Bounds on the charge dispersion of a superconducting island with Josephson energy −5 cos φ + 5 cos 2φ + 1.2 cos 4φ − 1.6 cos 6φ

A superconducting island has H = 4(n − g)² + V in units of its charging energy e²/2C, with V = −5 cos φ + 5 cos 2φ + 1.2 cos 4φ − 1.6 cos 6φ. The phase φ has period 2π, and n = −i d/dφ counts Cooper pairs, with no cut-off. The offset charge is g. Bound the charge dispersion, Δ, which is the ground energy at g = ½ minus that at g = 0.

Bounds, including derived ones, are rounded outwards (lower ones down, upper ones up). The relative width of Δ's interval comes from the printed numbers.

Gauging g away makes ψ periodic at g = 0 and antiperiodic at g = ½. Let E₀ be the lowest periodic level, and E₊ and E₋ the lowest even and odd antiperiodic ones, so that Δ = min(E₊, E₋) − E₀. In z = cos φ, V = −51.2z⁶ + 86.4z⁴ − 28.4z² − 5z − 2.2. Each of these states has the sign of a known function G, so μₜ = ∫zᵗ Gψ dφ are moments of a positive measure (Handy and Bessis). Write (H − E)Gh = GR, with primes for d/dz. Then ∫GRψ = 0 for h = zᵗ is their recursion, and their Hankel minors are nonnegative.
For E₀, with G = 1 and μ₀ = 1:
  R = (4z² − 4)h″ + 4zh′ + (−51.2z⁶ + 86.4z⁴ − 28.4z² − 5z − 2.2 − E)h
  −51.2μₜ₊₆ + 86.4μₜ₊₄ − 28.4μₜ₊₂ − 5μₜ₊₁ + [0.2(20t² − 11) − E]μₜ − 4t(t − 1)μₜ₋₂ = 0
  μ₆ = (−11 − 5E − 25μ₁ − 142μ₂ + 432μ₄)/256
  μ₇ = (9μ₁ − 5Eμ₁ − 25μ₂ − 142μ₃ + 432μ₅)/256
  μ₈ = (−937 − 135E − 675μ₁ − 2730μ₂ − 80Eμ₂ − 400μ₃ + 9392μ₄)/4096
  μ₄μ₆ − μ₅² = (−11μ₄ − 5Eμ₄ − 25μ₁μ₄ − 142μ₂μ₄ + 432μ₄² − 256μ₅²)/256 ≥ 0
For E₊, with G = cos(φ/2) and μ₀ = 1:
  R = (4z² − 4)h″ + (8z − 4)h′ + (−51.2z⁶ + 86.4z⁴ − 28.4z² − 5z − 1.2 − E)h
  −51.2μₜ₊₆ + 86.4μₜ₊₄ − 28.4μₜ₊₂ − 5μₜ₊₁ + [0.4(10t² + 10t − 3) − E]μₜ − 4tμₜ₋₁ − 4t(t − 1)μₜ₋₂ = 0
  μ₆ = (−6 − 5E − 25μ₁ − 142μ₂ + 432μ₄)/256
  μ₇ = (−20 + 34μ₁ − 5Eμ₁ − 25μ₂ − 142μ₃ + 432μ₅)/256
  μ₈ = (−802 − 135E − 1315μ₁ − 2010μ₂ − 80Eμ₂ − 400μ₃ + 9392μ₄)/4096
  μ₄μ₆ − μ₅² = (−6μ₄ − 5Eμ₄ − 25μ₁μ₄ − 142μ₂μ₄ + 432μ₄² − 256μ₅²)/256 ≥ 0
For E₋, with G = sin(φ/2) and μ₀ = 1:
  R = (4z² − 4)h″ + (8z + 4)h′ + (−51.2z⁶ + 86.4z⁴ − 28.4z² − 5z − 1.2 − E)h
  −51.2μₜ₊₆ + 86.4μₜ₊₄ − 28.4μₜ₊₂ − 5μₜ₊₁ + [0.4(10t² + 10t − 3) − E]μₜ + 4tμₜ₋₁ − 4t(t − 1)μₜ₋₂ = 0
  μ₆ = (−6 − 5E − 25μ₁ − 142μ₂ + 432μ₄)/256
  μ₇ = (20 + 34μ₁ − 5Eμ₁ − 25μ₂ − 142μ₃ + 432μ₅)/256
  μ₈ = (−802 − 135E − 35μ₁ − 2010μ₂ − 80Eμ₂ − 400μ₃ + 9392μ₄)/4096
  μ₄μ₆ − μ₅² = (−6μ₄ − 5Eμ₄ − 25μ₁μ₄ − 142μ₂μ₄ + 432μ₄² − 256μ₅²)/256 ≥ 0

An h with R > 0 contradicts this, and so excludes E. For G = 1 and E = −2.3,
  h = z⁶ − 1.7z⁴ − 0.5z³ − 0.1z² + 1.36z + 2.54
  h′ = 6z⁵ − 6.8z³ − 1.5z² − 0.2z + 1.36
  h″ = 30z⁴ − 20.4z² − 3z − 0.2
  R = −51.2z¹² + 173.44z¹⁰ + 25.6z⁹ − 170.16z⁸ − 117.832z⁷ + 53.692z⁶ + 140.204z⁵ − 4.174z⁴ − 56.174z³ + 1.054z² + 4.876z + 1.054
R is positive for −1 < z < 1, with minimum 0.13 at z ≈ 0.593. As h > 0 too, the local energy E + R/h exceeds E, and E₀ > −2.3 (Barta).
For G = 1 and E = −1.4,
  h = −z⁶ + 1.8z⁴ + 0.65z³ + 0.1z² − 1.9z − 2.62
  h′ = −6z⁵ + 7.2z³ + 1.95z² + 0.2z − 1.9
  h″ = −30z⁴ + 21.6z² + 3.9z + 0.2
  R = 51.2z¹² − 178.56z¹⁰ − 33.28z⁹ + 178.8z⁸ + 158.44z⁷ − 51.536z⁶ − 191.62z⁵ + 1.302z⁴ + 76.34z³ − 0.972z² − 8.58z + 1.296
R is positive for −1 < z < 1, with minimum 0.077 at z ≈ 0.222. Here h < 0, so the local energy E + R/h is below E, and E₀ < −1.4.
For G = cos(φ/2) and E = −1.8,
  h = −z⁸ + 0.5z⁷ + 6z⁶ − 8.7z⁴ − 1.83z³ − 0.4z² + 2.866z + 13.897
  h′ = −8z⁷ + 3.5z⁶ + 36z⁵ − 34.8z³ − 5.49z² − 0.8z + 2.866
  h″ = −56z⁶ + 21z⁵ + 180z⁴ − 104.4z² − 10.98z − 0.8
  R = 51.2z¹⁴ − 25.6z¹³ − 393.6z¹² + 43.2z¹¹ + 992.24z¹⁰ + 84.496z⁹ − 1192.7z⁸ − 190.5512z⁷ + 722.5936z⁶ + 115.0944z⁵ − 200.0092z⁴ − 29.1324z³ + 20.7152z² + 2.2826z + 0.0742
R is positive for −1 < z < 1, with minimum 0.0086 at z ≈ 0.946. Also h > 0, so E₊ > −1.8.
For G = cos(φ/2) and E = −1.73,
  h = z⁸ − 0.6z⁷ − 5z⁶ + 0.2z⁵ + 7.04z⁴ + 1.33z³ + 0.34z² − 2.37z − 10.95
  h′ = 8z⁷ − 4.2z⁶ − 30z⁵ + z⁴ + 28.16z³ + 3.99z² + 0.68z − 2.37
  h″ = 56z⁶ − 25.2z⁵ − 150z⁴ + 4z³ + 84.48z² + 7.98z + 0.68
  R = −51.2z¹⁴ + 30.72z¹³ + 342.4z¹² − 62.08z¹¹ − 820.848z¹⁰ − 38.776z⁹ + 1024.378z⁸ + 88.858z⁷ − 660.77z⁶ − 32.834z⁵ + 200.5452z⁴ + 1.5129z³ − 22.7098z² − 0.1061z + 0.9565
R is positive for −1 < z < 1, with minimum 0.046 at z ≈ 0.997. Here h < 0, so the local energy E + R/h is below E, and E₊ < −1.73.
Together these prove only E₊ − E₀ < 0.57. The table has the best bounds found as more moments are used, each with an exactly checked h. Diagonalization guides the search for E.

moments up to | E₀ | E₊ | E₋ | Δ | seconds
z⁶ | [−7.3, 9.9] | [−6.3, 10.9] | [−6.3, 10.8] | ≤ 18.1 | 0.09
z⁸ | [−5.1, 0.3] | [−4.0, 0.3] | [−1.7, 2.9] | ≤ 5.4 | 0.08
z¹⁰ | [−3.6, −0.2] | [−3.5, −0.04] | [−1.3, 2.3] | ≤ 3.56 | 0.09
z¹² | [−2.20, −1.54] | [−1.88, −1.64] | [−0.2, 1.1] | ≤ 0.56 | 0.1
z¹⁶ | [−1.927, −1.907] | [−1.774, −1.754] | [0.484, 0.506] | [0.133, 0.173] | 0.2
z²⁰ | [−1.91689, −1.91660] | [−1.76420, −1.76406] | [0.494807, 0.494878] | [0.15240, 0.15283] | 0.3
z²⁴ | [−1.9167468, −1.9167432] | [−1.76413204, −1.76413143] | [0.4948360, 0.4948405] | [0.15261116, 0.15261537] | 0.4

The last interval for Δ has a width of 2.8×10⁻⁵ times its midpoint. At g = ½ the ground state is even about φ = 0 in this gauge, and the first excitation energy lies in [2.25896743, 2.25897254].

The same method gives Δ as the capacitance is scaled, with V and the unit of energy kept.

factor | Δ
0.5 | [0.680281, 0.680369]
1 | [0.15261116, 0.15261537]
2 | [0.021987, 0.022008]
3 | [0.0051431, 0.0051443]